Using the spin of an open shell in a 2-RDM bound: 6 electrons in 6 orbitals of triplet meta-benzyne with its C6–H10 bond stretched to 2.05 Å

Triplet meta-benzyne (C₆H₄, SMILES [c]1c[c]ccc1, with its heavy atoms numbered from the left), with its C6–H10 bond stretched from 1.08 to 2.05 Å. Bond lengths in Å: C1–C2, C2–C3, C1–C6 1.37. We keep 6 electrons in 6 delocalized ROHF/6-31G orbitals of the triplet, named by their main parts, and freeze the other 34. Filled in the mean field: 1 = σ(C6–H10), 2 = π(C1–C2–C3). Half filled: 3 = sp(C1) + sp(C3), 4 = sp(C1) − sp(C3). Empty: 5 = σ*(C6–H10), 6 = π*(C2–C1–C6).

H = Σ h_pq E_pq + ½ Σ (pq|rs)(E_pq E_rs − δ_qr E_ps), where E_pq = a_p†a_q + b_p†b_q, and a and b annihilate up and down electrons. Our bounds are for this finite model, defined by these rounded integrals, with h_pq = h_qp, (pq|rs) = (qp|rs) = (rs|pq) and all others zero. Repulsion integrals under 8 were replaced by their mean field. All energies are in millihartree.
h11 = −1593, h22 = −1777, h33 = −1672, h44 = −1598, h55 = −1377, h66 = −1501, h13 = −46, h14 = −68, h15 = −150, h26 = 57, h34 = −102, h35 = 23, h45 = 14
(11|11) = 461, (11|22) = 171, (11|33) = 183, (11|44) = 190, (11|55) = 470, (11|66) = 254, (22|22) = 398, (22|33) = 315, (22|44) = 310, (22|55) = 181, (22|66) = 350, (33|33) = 398, (33|44) = 391, (33|55) = 195, (33|66) = 329, (44|44) = 392, (44|55) = 201, (44|66) = 322, (55|55) = 512, (55|66) = 277, (66|66) = 444
(14|14) = 10, (15|15) = 163, (23|23) = 10, (24|24) = 8, (26|26) = 69, (34|34) = 202, (35|35) = 8, (36|36) = 17, (45|45) = 13, (46|46) = 12, (56|56) = 9
(11|13) = −18, (11|14) = −22, (11|15) = 10, (11|26) = −28, (11|34) = 54, (11|35) = 9, (11|45) = 32, (22|13) = 15, (22|14) = 20, (22|15) = 35, (22|26) = 37, (22|35) = −11, (22|45) = −22, (33|13) = 18, (33|14) = 25, (33|15) = 34, (33|26) = −22, (33|35) = −20, (33|45) = −33, (44|13) = 16, (44|14) = 24, (44|15) = 32, (44|26) = −21, (44|34) = −11, (44|35) = −17, (44|45) = −30, (55|13) = −16, (55|14) = −20, (55|15) = 22, (55|26) = −30, (55|34) = 59, (55|35) = 9, (55|45) = 34, (66|13) = 21, (66|14) = 27, (66|15) = 75, (66|26) = −42, (66|34) = 102, (66|35) = −24, (66|45) = −25
(13|15) = 12, (13|34) = 14, (14|15) = 26, (14|34) = 10, (14|45) = −9, (15|26) = −9, (15|34) = 9, (15|35) = −14, (15|45) = −18, (23|36) = −8, (26|34) = −56, (26|35) = 8, (34|35) = −25, (34|45) = −12, (35|45) = 9, (36|46) = 13

How cheaply can we narrow the window on the energy E of the lowest triplet, and how much comes from its spin alone? The variational 2-RDM (two-electron reduced density matrix) lower bound, or bootstrap, is a semidefinite program. Its unknowns are the one- and two-body moments (expectation values), and it minimizes ⟨H⟩ under conditions that the true state meets. The moments that it finds, the minimizer, need not be those of any state. They can be taken real, and averaged over spin rotations and the changes of orbitals' signs that leave H unchanged. For an open shell, averaging over rotations makes the program smaller but the bound weaker. We start with the sum rules ⟨N⟩ = 6, ⟨E_pq N⟩ = 6⟨E_pq⟩ and ⟨S²⟩ = 2, and with ⟨O†O⟩ ≥ 0 for every O that removes two electrons (the P condition), adds two (Q) or moves one (G). Our plan from the start is to take the state with Sz = S in place of the average over rotations. In the first step we compare that with some cheap conditions, and then we set a target for the gap. At each later step we try further conditions, going on to larger ones, up to a limit, if none gains much. We shortlist them by their results, and from that list keep the cheapest that meets the target, or else the cheapest that gains at least two thirds as much as the best.

For orbital 1, say, α1 = a1†a1, β1 = b1†b1, α1′ = 1 − α1, n1 = E11, m1 = 2 − n1, q1 = n1 − 1, S1 is its spin, and s1 and d1 project on single and double occupation. A configuration lists the number of electrons in each orbital. The upper bound comes from a trial state, here the lowest triplet eigenvector, at −6365.147. Its main configurations, with their weights rounded down, are 221100 91.1%, 021120 7.2%, 201102 0.48%, 021210 0.35%, 121110 0.18%, 121020 0.16%. Numbers are computed in floating point unless they are called proved. Proved bounds are rounded outwards. Unproved energies and gains can be off by 1 in their last digit, as we round them so that they add up. Working uses the printed numbers, an expectation value given without working uses the unrounded moments, and a 0 may be a small number rounded.

Step 1. P, Q and G give −6369.408, which leaves a gap of 4.261. We show a few of the moments, rounded, in units of 10⁻⁴. We mostly pick ones that differ a lot from the trial state's, or that a test below depends on.
moment | meaning | trial state | minimizer
d5 | σ*(C6–H10) doubly occupied | 750 | 822
s3 | orbital 3 singly occupied | 9970 | 9622
m1n5 | holes in σ(C6–H10) times electrons in σ*(C6–H10) | 3074 | 3344
S3·S5 | spin correlation of orbital 3 and σ*(C6–H10) | 8 | 213
E43² | a pair from orbital 3 to orbital 4 | −8 | −235
E51² | a pair from σ(C6–H10) to σ*(C6–H10) | −5158 | −5309
E41E13 | electrons from σ(C6–H10) to orbital 4 and from orbital 3 to σ(C6–H10) | 5 | 661
Against the trial state, the minimizer changes the terms of H that move no electrons by +12.63. Among the others, it saves most on moving a pair from orbital 3 to orbital 4 (−4.60), then a pair from σ(C6–H10) to σ*(C6–H10) (−2.46), then a pair from π(C1–C2–C3) to π*(C2–C1–C6) (−2.29).

In this step we search separately for inequalities that involve the total spin, and reserve up to two numbered tests for them, even if other kinds of test promise more. To find the other numbered tests, we scan thousands of simple inequalities at the minimizer, and pick a few that it breaks, favouring short ones with a large estimated gain. For contrast, we sometimes add one that it meets.

(1) While orbital 3 holds one electron, the other orbitals have spin ½ or 3/2, to make 1 in all. Then S3·S = ½(S² + S3² − (S − S3)²) is 1 or −½. So S3·S ≤ s3.
⟨S3·S⟩ = ⟨¾ s3 + S1·S3 + S2·S3 + S3·S4 + S3·S5 + S3·S6⟩ = ¾(9622) + 8 + (−2) + 2388 + 213 + 12 = 9835.5
⟨s3 − S3·S⟩ = 9622 − 9835.5 = −213.5, which is impossible. The trial state gives 7.6.

(2) The spin of orbital 3 can couple to σ*(C6–H10) only while that holds one electron, and S3·S5 is −¾ in a singlet and ¼ in a triplet. So S3·S5 ≤ ¼ s5.
⟨¼ s5 − S3·S5⟩ = ¼(75) − 213 ≈ −194, which is impossible. The trial state gives 11.3.

Erdahl's T2 condition is ⟨O†O + OO†⟩ ≥ 0 for any sum O of products of a creator followed by two annihilators. The three-body terms cancel.
(3) This tests the amplitude for moving an electron from orbital 3 to orbital 4 with the T2 operators u = E31a5, v = E41a5 and w = E45a5, writing (u,v) for ⟨u†v + vu†⟩.
(u,u) = ⟨½ m1 + ½ n5 + ½ m1q3 − ½ m1n5 − ½ q3n5 − 2 S1·S3⟩ = ½(1764) + ½(1719) + ½(440) − ½(3344) − ½(372) − 2(8) = 87.5
(v,v) = ⟨½ m1 + ½ n5 + ½ m1q4 − ½ m1n5 − ½ q4n5 − 2 S1·S4⟩ = ½(1764) + ½(1719) + ½(−313) − ½(3344) − ½(−365) − 2(−22) = 139.5
(w,w) = ⟨½ + ½ q4 − ½ n5 + d5 − ½ q4n5⟩ = 5000 + ½(−150) − ½(1719) + 822 − ½(−365) = 5070
(u,v) = ⟨−½ E43n5 + E41E13⟩ = −½(−17) + 661 = 669.5
(u,w) = ⟨½ E31E54⟩ = ½(−241) = −120.5
(v,w) = ⟨½ E51n5 + ½ E41E54⟩ = ½(−41) + ½(1471) = 715
For O = 4u − 4v + w, (O,O) = 16(87.5) + 16(139.5) + 5070 − 32(669.5) + 8(−120.5) − 8(715) = −19406, which is impossible. The trial state gives 3619.

T1 is like T2, but for products of three annihilators. Braces limit O to some orbitals. Three sets in braces give the orbitals for each of O's three factors. We can ask that a few orbitals have a positive reduced density matrix, with only the electron numbers and spins that the other orbitals can complete. Its higher moments are new unknowns, shared with any other condition on those orbitals. Three-positivity is ⟨O†O⟩ ≥ 0 for every O with terms of degree one and three, with the three-body moments as new unknowns.
A condition's cost is its number of Lagrange multipliers: one for an equation or inequality, and r(r + 1)/2 for each spin block with r rows, which makes 2034 for P, Q and G. Its least eigenvalue is that of its matrix at the current minimizer, in the moments' units, with a row for each distinct product of operators. Its gain is the rise in the bound when we add it and solve again. A density matrix has a row for each allowed state. Higher moments are chosen to make the least eigenvalue as large as possible, even where kept conditions share them.
Instead of averaging over rotations, we can take the member |ψ⟩ of the multiplet with Sz = S. Its up and down moments are then separate unknowns, the sum rules say that N↑ − 4, N↓ − 2 and S₊ = Σ a_p†b_p annihilate it, and each block has one change in Sz instead of one spin.
To search for good orbitals for a type of condition, we estimate the gains of many choices, solve with up to three of the most promising, and list the best. Other candidates may just take the orbitals of a numbered test. In all we solve with 16 conditions, and list 9.
condition | cost | least eigenvalue | gain
(1) alone | 1 | – | 0.080
(1) for every choice of orbitals | 6 | – | 0.314
T2 on {3,4}†{5}{1,5} | 24 | −362 | 0.930
(2) for every choice of orbitals | 30 | – | 0.357
density matrix of {1,4,5} | 103 | −18 | 1.007
T1 on {1,3,4,5} | 220 | −416 | 2.141
T2 on {1,5,6}†{1,3,4}{3,4,5} | 1074 | −459 | 2.183
three-positivity on {1,4,5} | 1094 | −184 | 0.989
P, Q and G for Sz = S | 5772 | – | 3.465
Taking Sz = S gains most in this table, but we put a low cap on the others' cost. Adding all of T1 instead would gain 3.557 at a cost of 2695. As planned, we take Sz = S from now on, and the gap falls to 0.796. We set a target of 0.1.

Step 2.
moment | meaning | trial state | minimizer
m2 | holes in π(C1–C2–C3) | 115 | 142
m1m2 | holes in σ(C6–H10) times holes in π(C1–C2–C3) | 19 | 80
α1 − β1 | spin density of σ(C6–H10) | 48 | 73
α4 − β4 | spin density of orbital 4 | 9918 | 9892
E43m2 | an electron from orbital 3 to orbital 4, times holes in π(C1–C2–C3) | 0 | −37

(4) X = β2′ + α5 − β3 − β4 takes integer values, so X(X − 1) ≥ 0.
⟨½X(X − 1)⟩ = ⟨β3 + β4 − β2′β3 − β2′β4 + β2′α5 + β3β4 − β3α5 − β4α5⟩ = 37 + 61 − 25 − 15 + 22 + 4 − 32 − 59 = −7, which is impossible. The trial state gives 5.5. Mixing in 7/12.5 ≈ 56% of the trial state would repair it, so alone it can close at most that much of the gap.

(5) This tests the amplitude for moving an electron from orbital 3 to orbital 4 with the T1 operators u = b2b3a4, v = b2a4b4 and w = b2a3b3.
(u,u) = ⟨β2β3α4 + β2′β3′α4′⟩ = ⟨β2′ − β2′β3 − β2′α4 + β3α4⟩ = 71 − 25 − 58 + 20 = 8
(v,v) = ⟨β2α4β4 + β2′α4′β4′⟩ = ⟨β2′ − β2′α4 − β2′β4 + α4β4⟩ = 71 − 58 − 15 + 47 = 45
(w,w) = ⟨β2α3β3 + β2′α3′β3′⟩ = ⟨β2′ − β2′α3 − β2′β3 + α3β3⟩ = 71 − 61 − 25 + 30 = 15
(u,v) = ⟨b4†b3β2′ − b4†b3α4⟩ = −14 − 17 = −31
(u,w) = ⟨a4†a3β2′ − a4†a3β3⟩ = −4 − (−1) = −3
(v,w) = ⟨a4†b4†b3a3⟩ = −9
For O = 3u + 2v + w, (O,O) = 9(8) + 4(45) + 15 + 12(−31) + 6(−3) + 4(−9) = −159, which is impossible. The trial state gives 42.

Spin-resolved P, Q and G count only the part of O|ψ⟩ whose spin equals its Sz = M ≥ 0. With O′ = [S₊, O] and O″ = [S₊, O′], its squared norm is ⟨O†O⟩ − ⟨O′†O′⟩/(2M + 2) + ⟨O″†O″⟩/(2(2M + 2)(2M + 3)).
We solve with 12 conditions, and list 9.
condition | cost | least eigenvalue | gain
(4) alone | 1 | – | 0.008
T2 on {1,2} | 116 | 4.2 | 0.000
T2 on {6}†{3,4}{3,4,5} | 144 | −16 | 0.275
density matrix of {3,4,6} | 205 | – | 0.185
density matrix of {2,3,4} | 205 | – | 0.226
density matrices of {1,2,5}, {1,2,6}, {2,3,6} and {3,4,6} | 820 | – | 0.383
spin-resolved P | 906 | −0.32 | 0.002
spin-resolved Q | 906 | −0.81 | 0.005
spin-resolved G | 3960 | −8.6 | 0.034
We keep T2 on {6}†{3,4}{3,4,5}, and the gap falls to 0.521.

Step 3.
moment | meaning | trial state | minimizer
m1m2 | holes in σ(C6–H10) times holes in π(C1–C2–C3) | 19 | 76
m2q3 | holes in π(C1–C2–C3) times excess electrons in orbital 3 | −1 | 38
α3 − β3 | spin density of orbital 3 | 9962 | 9937
α4 − β4 | spin density of orbital 4 | 9918 | 9893
E43 | an electron from orbital 3 to orbital 4 | 5 | −5

(6) W = S2·S6 − 3 S5·S6 vanishes unless π*(C2–C1–C6) has an unpaired electron. If only orbital 2 has one too, W ≥ −¾, and if only 5 has, W ≥ −¾. If both have, W is −½ in the quartet and ½ ± ½√13 in the doublets. So, rounding down, W ≥ −(11/8) s6.
⟨(11/8) s6 + S2·S6 − 3 S5·S6⟩ = (11/8)(14) + (−3) − 3(3) = 7.25, so it holds. The trial state gives 12.5.

(7) This tests the amplitude for moving a pair from π(C1–C2–C3) to π*(C2–C1–C6) with the T1 operators u = a2b2b3, v = a2b4b6, w = a2b2b4 and x = b3a6b6.
(u,u) = ⟨α2β2β3 + α2′β2′β3′⟩ = ⟨β3 + α2′β2′ − α2′β3 − β2′β3⟩ = 42 + 57 − 20 − 29 = 50
(v,v) = ⟨α2β4β6 + α2′β4′β6′⟩ = ⟨α2′ − α2′β4 − α2′β6 + β4β6⟩ = 65 − 9 − 57 + 7 = 6
(w,w) = ⟨α2β2β4 + α2′β2′β4′⟩ = ⟨β4 + α2′β2′ − α2′β4 − β2′β4⟩ = 60 + 57 − 9 − 14 = 94
(x,x) = ⟨β3α6β6 + β3′α6′β6′⟩ = ⟨1 − β3 − α6 − β6 + β3α6 + β3β6 + α6β6⟩ = 10000 − 42 − 70 − 60 + 24 + 19 + 58 = 9929
(u,v) = ⟨b4†b6†b3b2⟩ = −3
(u,w) = ⟨b4†b3 − b4†b3α2′ − b4†b3β2′⟩ = 5 − (−13) − (−13) = 31
(u,x) = ⟨a6†b6†b2a2⟩ = −747
(v,w) = ⟨b6†b2α2′ − b6†b2β4⟩ = 18 − 3 = 15
(v,x) = ⟨−a6†b3†b4a2⟩ = −1
(w,x) = 0
For O = 13u + 5v − 4w + x, (O,O) = 169(50) + 25(6) + 16(94) + 9929 + 130(−3) − 104(31) + 26(−747) − 40(15) + 10(−1) − 8(0) = −3613, which is impossible. The trial state gives 2989.

We solve with 13 conditions, and list 10.
condition | cost | least eigenvalue | gain
(7) with any coefficients | 10 | −19 | 0.034
T2 on {1,2} | 116 | 8.0 | 0.000
density matrix of {2,3,6} | 205 | – | 0.116
T1 on {2,3}{2,4,6}{3,4,6} | 526 | −19 | 0.091
T2 on {2}†{1,3,4,5}{1,3,4,5} | 548 | −11 | 0.098
density matrices of {1,2,5}, {1,2,6}, {2,3,6} and {3,4,6} | 820 | – | 0.157
density matrices of {1,2,6}, {2,3,6}, {2,4,6} and {2,5,6} | 820 | – | 0.140
spin-resolved P | 906 | −0.57 | 0.001
spin-resolved Q | 906 | −1.4 | 0.008
spin-resolved G | 3960 | −14 | 0.034
We keep the density matrix of {2,3,6}, and the gap falls to 0.405.

Step 4.
moment | meaning | trial state | minimizer
m1m2 | holes in σ(C6–H10) times holes in π(C1–C2–C3) | 19 | 50
m1n6 | holes in σ(C6–H10) times electrons in π*(C2–C1–C6) | 19 | 49
α3 − β3 | spin density of orbital 3 | 9962 | 9953
α4 − β4 | spin density of orbital 4 | 9918 | 9904
E41E54 | electrons from σ(C6–H10) to orbital 4 and from orbital 4 to σ*(C6–H10) | 586 | 634
Against the trial state, the minimizer changes the terms of H that move no electrons by +1.01. Among the others, it saves most on moving an electron from σ(C6–H10) to σ*(C6–H10) (−0.22), then an electron from orbital 3 to orbital 4 (−0.21), then a pair from π(C1–C2–C3) to π*(C2–C1–C6) (−0.21).

(8) This tests the amplitude for moving an electron from σ(C6–H10) to σ*(C6–H10) with the T1 operators u = a1b2b4, v = a1b2b3, w = b2a3b3 and x = b2a4b5.
(u,u) = ⟨α1β2β4 + α1′β2′β4′⟩ = ⟨β4 + α1′β2′ − α1′β4 − β2′β4⟩ = 57 + 6 − 38 − 13 = 12
(v,v) = ⟨α1β2β3 + α1′β2′β3′⟩ = ⟨β3 + α1′β2′ − α1′β3 − β2′β3⟩ = 27 + 6 − 12 − 11 = 10
(w,w) = ⟨β2α3β3 + β2′α3′β3′⟩ = ⟨β2′ − β2′α3 − β2′β3 + α3β3⟩ = 69 − 60 − 11 + 21 = 19
(x,x) = ⟨β2α4β5 + β2′α4′β5′⟩ = ⟨β2′ − β2′α4 − β2′β5 + α4β5⟩ = 69 − 61 − 7 + 743 = 744
(u,v) = ⟨b4†b3 − b4†b3α1′ − b4†b3β2′⟩ = 10 − 19 − (−7) = −2
(u,w) = ⟨−a3†b3†b4a1⟩ = 6
(u,x) = ⟨−a4†b5†b4a1⟩ = −94
(v,w) = ⟨a3†a1β2′ − a3†a1β3⟩ = 2 − 2 = 0
(v,x) = ⟨−a4†b5†b3a1⟩ = 66
(w,x) = ⟨a4†b5†b3a3⟩ = 7
For O = 5u − 3v − 2w + x, (O,O) = 25(12) + 9(10) + 4(19) + 744 − 30(−2) − 20(6) + 10(−94) + 12(0) − 6(66) − 4(7) = −214, which is impossible. The trial state gives 217. So alone it can close at most 214/431 ≈ 50% of the gap.

We solve with 18 conditions, and list 12.
condition | cost | least eigenvalue | gain
(8) alone | 1 | – | 0.003
T2 on {1,2} | 116 | 5.8 | 0.000
density matrix of {1,3,4} | 205 | – | 0.035
density matrices of {1,2,5}, {1,2,6}, {2,3,6} and {3,4,6} | 820 | – | 0.041
density matrices of {1,2,5}, {1,3,4}, {1,3,5} and {3,4,5} | 820 | – | 0.061
T2 on {1,3,5}†{2}{1,3,4} | 846 | −7.7 | 0.010
spin-resolved Q | 906 | −2.0 | 0.004
spin-resolved P | 906 | −0.65 | 0.000
T1 on {1,3,4,5,6} | 2660 | −6.7 | 0.126
T2 on {3,4,6}†{2,6}{2,3,4,6} | 2892 | −3.1 | 0.018
T2 on {1,3,4,5,6}†{2,6}{2,5,6} | 3320 | −11 | 0.031
spin-resolved G | 3960 | −17 | 0.038
We keep T1 on {1,3,4,5,6}, and the gap falls to 0.279.

Step 5.
moment | meaning | trial state | minimizer
m2 | holes in π(C1–C2–C3) | 115 | 125
n6 | electrons in π*(C2–C1–C6) | 115 | 124
α3 − β3 | spin density of orbital 3 | 9962 | 9957
α4 − β4 | spin density of orbital 4 | 9918 | 9911
E51 | an electron from σ(C6–H10) to σ*(C6–H10) | 65 | 64

We solve with 16 conditions, and list 11.
condition | cost | least eigenvalue | gain
T2 on {1,2} | 116 | 5.4 | 0.000
density matrix of {1,3,4} | 205 | – | 0.011
T2 on {1,3,4,5}†{2,6}{2,6} | 440 | −6.3 | 0.012
density matrices of {1,2,5}, {1,3,4}, {1,3,5} and {3,4,5} | 820 | – | 0.019
spin-resolved P | 906 | −0.31 | 0.000
spin-resolved Q | 906 | −0.07 | 0.000
T1 on {2,6}{1,3,4,5}{1,3,4,5} | 2136 | −4.1 | 0.144
T1 on {2,3,4,5,6} | 2660 | −3.0 | 0.053
spin-resolved G | 3960 | −6.3 | 0.020
T2 on {1,2,3,5,6}†{2,6}{1,2,5,6} | 7960 | −6.6 | 0.048
T2 on {2,3,4,5,6}†{2,6}{2,3,4,6} | 7960 | −3.2 | 0.045
We keep T1 on {2,6}{1,3,4,5}{1,3,4,5}, and the gap falls to 0.135.

Step 6. The unit is now 10⁻⁵.
moment | meaning | trial state | minimizer
m2 | holes in π(C1–C2–C3) | 1153 | 1200
q3 | excess electrons in orbital 3 | 41 | 62
α1 − β1 | spin density of σ(C6–H10) | 485 | 524
α4 − β4 | spin density of orbital 4 | 99181 | 99141
E62² | a pair from π(C1–C2–C3) to π*(C2–C1–C6) | −14385 | −14593

We solve with 11 conditions, and list 9.
condition | cost | least eigenvalue | gain
density matrix of {1,3,4} | 205 | – | 0.006
density matrices of {1,2,3}, {1,2,6}, {1,3,4} and {2,4,6} | 820 | – | 0.010
spin-resolved Q | 906 | −0.09 | 0.000
spin-resolved P | 906 | −0.85 | 0.000
T2 on {2,3,5,6}†{2,6}{2,5,6} | 2136 | −10 | 0.001
T1 on {2,3,4,5,6} | 2660 | −10 | 0.009
spin-resolved G | 3960 | −14 | 0.004
all of T1 | 8610 | −26 | 0.017
T2 on {1,2,3,4,5,6}†{2,6}{1,2,3,5,6} | 20988 | −48 | 0.059
We keep T2 on {1,2,3,4,5,6}†{2,6}{1,2,3,5,6}, and the gap falls to 0.076.

T2′ extends T2 by letting each of its two squares add its own single annihilators, on any of the same orbitals, to O.
That meets the target. All three spin-resolved conditions, in place of our additions, would leave 0.757. Leaving out each addition in turn would lose 0.000, 0.002, 0.025, 0.058 and 0.059. So the density matrix of {2,3,6}, the costliest that the target can spare, could now be dropped, which would save 205 and leave a gap of 0.078. For comparison, P, Q and G for Sz = S would leave 0.118 with all of T1 at a cost of 8610, or 0.009 with all of T2′ at a cost of 109632.

For the conditions that we kept, the Lagrange multipliers write H as a constant plus terms with nonnegative expectation values (a sum-of-squares certificate, too long to print). Rounding them and the trial state, checking in exact arithmetic and rounding the result outwards proves −6365.224 ≤ E ≤ −6365.147.
Evaluating the certificate in the trial state shows where the remaining gap is, rounded so as to add up: 0.005 in P, 0.003 in Q, 0.017 in G, 0.001 in the density matrix of {2,3,6}, 0.012 in T1 on {1,3,4,5,6}, 0.013 in T1 on {2,6}{1,3,4,5}{1,3,4,5} and 0.025 in T2 on {1,2,3,4,5,6}†{2,6}{1,2,3,5,6}. The other condition has under 0.001.